A particle in a convex heptagon

The vertices are A(2, 0), B(5, 0), C(7, 3), D(6, 4), E(3, 5), F(0, 3) and G(0, 1). Bound the lowest eigenvalue λ of the continuum −∇² with hard walls.

Bounds are rounded outwards (lower ones down, upper ones up), and mean energies are rounded up. Gaps and errors come from the printed bounds.

Each side has a linear function d that vanishes on it, and a point's distance from it is d/|∇d|.

side | function | length | value at (3, 2) | length/distance
AB | d₁ = y | 3 | 2 | 3/2
BC | d₂ = 2y + 15 − 3x | √13 | 10 | 13/10
CD | d₃ = 10 − x − y | √2 | 5 | 2/5
DE | d₄ = 18 − x − 3y | √10 | 9 | 10/9
EF | d₅ = 2x + 9 − 3y | √13 | 9 | 13/9
FG | d₆ = x | 2 | 3 | 2/3
GA | d₇ = x + 2y − 2 | √5 | 5 | 1

The area is S = 25, the perimeter P = 19.024, and the last column adds up to Q = 7.4222. As 9d₁ + 2d₄ + d₅ = 45, the inradius is R ≤ 45/(9 + 2√10 + √13) ≤ 2.378. With j = 2.4048255… the first zero of J₀, the classical inequalities for convex regions give:

name | inequality | bound
Hersch | λ ≥ (π/2R)² | 0.4363
Makai | λ ≥ (πP/4S)² | 0.3571
Faber–Krahn | λ ≥ πj²/S | 0.7267
Pólya–Szegő | λ ≤ j²Q/2S | 0.8585
Pólya | λ ≤ (πP/2S)² | 1.429

Next, |∇ψ|² = (3/10)(∂xψ − ∂yψ)² + (4/55)(2∂xψ + 3∂yψ)² + (1/22)(3∂xψ − ∂yψ)². The longest chords in these directions are (19/5)×(1, −1) (between B and (6/5, 19/5)), (16/11)×(2, 3) (between A and (54/11, 48/11)) and (21/11)×(3, −1) (between F and (63/11, 12/11)). On a chord t×v, the squared derivative along v costs at least π²/t², so λ ≥ π²(15/722 + 11/320 + 11/882) ≥ 0.6674.

Barta's bound is the infimum of −∇²φ/φ for a positive φ. With φ = d₁^0.2 d₂^0.9 d₃^0.5 d₄^0.5 d₅^0.7 d₆^0.5 d₇^0.8 that ratio is

0.16/d₁² + 1.17/d₂² + 0.5/d₃² + 2.5/d₄² + 2.73/d₅² + 0.25/d₆² + 0.8/d₇² − 0.72/(d₁d₂) + 0.2/(d₁d₃) + 0.6/(d₁d₄) + 0.84/(d₁d₅) − 0.64/(d₁d₇) − 0.9/(d₂d₃) + 2.7/(d₂d₄) + 15.12/(d₂d₅) + 2.7/(d₂d₆) − 1.44/(d₂d₇) − 2/(d₃d₄) − 0.7/(d₃d₅) + 0.5/(d₃d₆) + 2.4/(d₃d₇) − 4.9/(d₄d₅) + 0.5/(d₄d₆) + 5.6/(d₄d₇) − 1.4/(d₅d₆) + 4.48/(d₅d₇) − 0.8/(d₆d₇).

Exact Bernstein coefficients on 11 triangles show it to be at least 0.575. At (3.3, 2.2), where d = (2.2, 9.5, 4.5, 8.1, 9, 3.3, 5.7), it is 0.5768. This bound is below Faber–Krahn's.

Crouzeix–Raviart elements prove λ₂ ≥ 1.66, so Temple's bound is mean − variance/(1.66 − mean). The trial states are d₁d₂d₃d₄d₅d₆d₇ times a polynomial. The mean energy and variance below belong to the polynomial that is best for Temple, and Rayleigh's upper bound has its own.

degree | terms | mean | variance | Temple | Rayleigh | gap/Rayleigh | time
0 | 1 | 0.83621 | 0.3532 | 0.4074 | 0.83621 | 51% | 7 ms
1 | 3 | 0.8380 | 0.3492 | 0.4131 | 0.8349 | 51% | 10 ms
2 | 6 | 0.81593 | 0.27663 | 0.4881 | 0.7983 | 39% | 10 ms
4 | 15 | 0.8132 | 0.1876 | 0.5916 | 0.7906 | 25% | 20 ms
6 | 28 | 0.80854 | 0.1453 | 0.6378 | 0.7885 | 19% | 40 ms
8 | 45 | 0.8048 | 0.12282 | 0.6611 | 0.78762 | 16% | 40 ms

Lehmann–Goerisch with 891 quintic finite-element functions gives 0.7867809 ≤ λ ≤ 0.7867823. Measured from the latter, Temple's error at degree 8 is about 150 times Rayleigh's. At D, with 153.4°, ψ grows as r^1.17, but these polynomials as r².